A Delsarte–Yudin test of a Reed–Solomon code of length 2 and dimension 2 over GF(5) with all antipodes as a ground state of 1/(r² + 2) on S⁷

N = 50 classical particles lie on the unit sphere in ℝ⁸, and r is the chord between two. The energy E sums 1/(r² + 2) over all 1225 pairs, and E₀ is its minimum. The candidate is the values of all polynomials of degree below 2 over GF(5) at 2 fixed points, with each symbol replaced by a vertex of a regular simplex in ℝ⁴ centred at 0 and the whole vector normalized, together with their negatives.

Bounds are rounded outwards (lower ones down, upper ones up). Unlike other decimals, differences from a bound (also as percentages) use its printed value.

Words that differ in w places have the inner product 1 − (5/8)w. Any 2 symbols determine a word, so inclusion–exclusion counts its partners as 8 at w = 1, 16 at w = 2. The negatives repeat each count with the opposite sign.

With t = x·y = 1 − r²/2, a pair has f(t) = 1/(4 − 2t). The zonal polynomials of S⁷ are P₁ = t, P₂ = (8t² − 1)/7, P₃ = (10t³ − 3t)/7, P₄ = (40t⁴ − 20t² + 1)/21, P₅ = (56t⁵ − 40t³ + 5t)/21, … Decimals are calculated from unrounded values, and then rounded.
t | partners n | f | P₂ | P₃ | P₄ | P₅
−1 | 1 | 1/6 | 1 | −1 | 1 | −1
−3/8 | 8 | 4/19 | 1/56 | 153/1792 | −523/10752 | −247/28672
−1/4 | 16 | 2/9 | −1/14 | 19/224 | −1/224 | −29/896
1/4 | 16 | 2/7 | −1/14 | −19/224 | −1/224 | 29/896
3/8 | 8 | 4/13 | 1/56 | −153/1792 | −523/10752 | 247/28672
So E/N = ½ Σ n f = 387139/62244. The candidate's structure factors S_k = 1 + Σ n P_k are S₁ = 0, S₂ = 0, S₃ = 0, S₄ = 725/672, S₅ = 0, so it's a 3-design. Any configuration's S_k are sums of squares, and for h = Σ c_k P_k,
2E/N = 50c₀ − h(1) + Σ n (f − h) + Σ_(k≥1) c_k S_k.
A bound needs h ≤ f and c₁, c₂, … ≥ 0.

In an ideal 4-design, the 49 partners would have Σt = −1, Σt² = 21/4, Σt³ = −1, Σt⁴ = 7/8. Radau quadrature puts them at −1 and the roots of 170t² + 22t − 17, that is at −1, −0.3875, 0.2581, with weights 0.29, 20.58, 28.13. Let h touch f nearby. The divided differences of f at −1, −2/5, −2/5, 1/4, 1/4 are
order 0: 1/6, 5/24, 5/24, 2/7, 2/7
order 1: 5/72, 25/288, 5/42, 8/49
order 2: 25/864, 25/504, 10/147
order 3: 25/1512, 25/882
order 4: 25/2646
Newton's products expand as
t + 1 = 1 + P₁
(t + 1)(t + 2/5) = 21/40 + (7/5) P₁ + (7/8) P₂
(t + 1)(t + 2/5)² = 77/200 + (63/50) P₁ + (63/40) P₂ + (7/10) P₃
(t + 1)(t + 2/5)²(t − 1/4) = 49/800 + (77/200) P₁ + (707/800) P₂ + (217/200) P₃ + (21/40) P₄
So h = 595/2304 + (271/2016) P₁ + (107/1792) P₂ + (11/504) P₃ + (5/1008) P₄. The slack f − h = (25/2646)(t + 1)(t + 2/5)²(t − 1/4)²/(2 − t) is nonnegative on [−1, 1). Hence E₀/N ≥ (50c₀ − h(1))/2 = (50 × 595/2304 − 23/48)/2, and
6.21657 ≤ E₀/N ≤ 6.21970.

These bounds differ by 0.00313, which is 2.8% of the 0.113 saved over random positions. Of the slack, 0.1% comes from t = −3/8, 4.5% from t = −1/4, 9.6% from t = 3/8 and 85.8% from S₄. The candidate is not a ground state: numerical descent reaches a verified E/N ≤ 6.21733, which is below the candidate's E/N by 0.00237, or 76% of the gap. So 6.21657 ≤ E₀/N ≤ 6.21733.

Lower degrees give 6.06 (degree 1, contacts at −0.02), 6.175 (degree 2, contacts at −1, 0.089) and 6.2158 (degree 3, contacts at −0.418, 0.248).